Random springs in a harmonic chain: the zero-point energy

Atoms of mass 1 on the infinite chain have one displacement x each. A site has 2 neighbours. A bond costs ½K(x_i − x_j)², with K = 1, and each site has a tether 2x². Independently, with probability 3/4, each bond has its stiffness multiplied by 1/9.
Bound the quantum ground-state energy per atom, e, with ħ = 1.

Bounds and ranges, including those in percent, are rounded outwards (lower ends down, upper ends up). Gaps and other percentages come from the printed bounds.

Let ξ = 1 or 1/9 be the factor on a bond's stiffness, so that ξ_k = ⟨ξᵏ⟩ = 1/3, 7/27, 61/243, 547/2187. With D the force-constant matrix in mass-weighted coordinates, e = ½ tr √D per atom. This is 1.216006 to 1.216007 if every ξ = 1, and 1.027224 to 1.027225 if every ξ = 1/9. It is jointly concave in the ξ's and, as a trace norm, jointly convex in their square roots. By Jensen's inequality, the uniform crystal with ξ = 1/3 gives e ≤ 1.0788, and that with ξ = 1/4 = ⟨√ξ⟩² gives e ≥ 1.0598. Raising one ξ lowers D^(−1/2), and with it the slope of e in any other, so e is also concave in the probability. Two pure domains thus give e ≥ 1/4 × 1.216006 + 3/4 × 1.027224 ≥ 1.0744.

At most μ₀ = 1 mode per atom can have ω > 0. The moments μ_k = tr Dᵏ per atom are sums over closed walks on the springs. Staying on one has the weight K(1/m_i + 1/m_j), and stepping to another at the same atom ±K/m (a tether is a spring with one end fixed). Using one bond j times brings a factor ξ_j:
μ₁ = 4 + 2ξ₁ = 14/3
μ₂ = 16 + 16ξ₁ + 4ξ₂ + 2ξ₁² = 610/27
μ₃ = 64 + 96ξ₁ + 48ξ₂ + 24ξ₁² + 8ξ₃ + 12ξ₁ξ₂ = 27740/243
μ₄ = 256 + 512ξ₁ + 384ξ₂ + 192ξ₁² + 128ξ₃ + 192ξ₁ξ₂ + 16ξ₄ + 32ξ₁ξ₃ + 18ξ₂² + 4ξ₁²ξ₂ = 1321570/2187

Now 2e sums ω over the modes, and μ_k sums ω²ᵏ. By Hölder's inequality, e ≤ ½√(μ₀μ₁) ≤ 1.0802 and e ≥ ½√(μ₁³/μ₂) ≥ 1.0604. Polynomials that are nonnegative for ω ≥ 0 and have no odd power beyond ω, summed over the modes, do better:
(ω − 2)²(ω − 3)²(ω² + 10ω + 31) = ω⁶ − 32ω⁴ + 583ω² − 1500ω + 1116 ≥ 0, so 3000e ≤ 1116μ₀ + 583μ₁ − 32μ₂ + μ₃, or e ≤ 1.0760.
ω(ω − 2)²(ω − 3)²(31ω³ + 310ω² + 1111ω + 1500) = 31ω⁸ − 842ω⁶ + 8623ω⁴ − 50004ω² + 54000ω ≥ 0, so 108000e ≥ 50004μ₁ − 8623μ₂ + 842μ₃ − 31μ₄, or e ≥ 1.0733.

Such polynomials with n double roots need the moments up to μ_2n, and the best roots are Gauss nodes. The moments are exact, from an expansion in the fluctuations of ξ with the listed number of terms.
n | μ_2n/μ_(2n−1) | terms | e ≥ | e ≤ | gap/upper bound | seconds from n − 1 to n
2 | 5.29 | 24 | 1.075451 | 1.075661 | 0.020% | 0.001
3 | 5.80 | 64 | 1.075631 | 1.075637 | 0.00056% | 0.001
In all, 1.075631 ≤ e ≤ 1.075637.

The random mixture lies 0.112% to 0.114% above two pure domains. At other probabilities, with n = 15:
probability | μ₁ | μ₂ | e ≥ | e ≤ | excess over domains
0.1 | 262/45 | 24194/675 | 1.197719 | 1.197720 | 0.049% to 0.050%
0.25 | 50/9 | 98/3 | 1.170038 | 1.170039 | 0.104% to 0.106%
0.5 | 46/9 | 2230/81 | 1.123244 | 1.123245 | 0.145% to 0.146%
0.9 | 4.4 | 4438/225 | 1.046684 | 1.046685 | 0.055% to 0.056%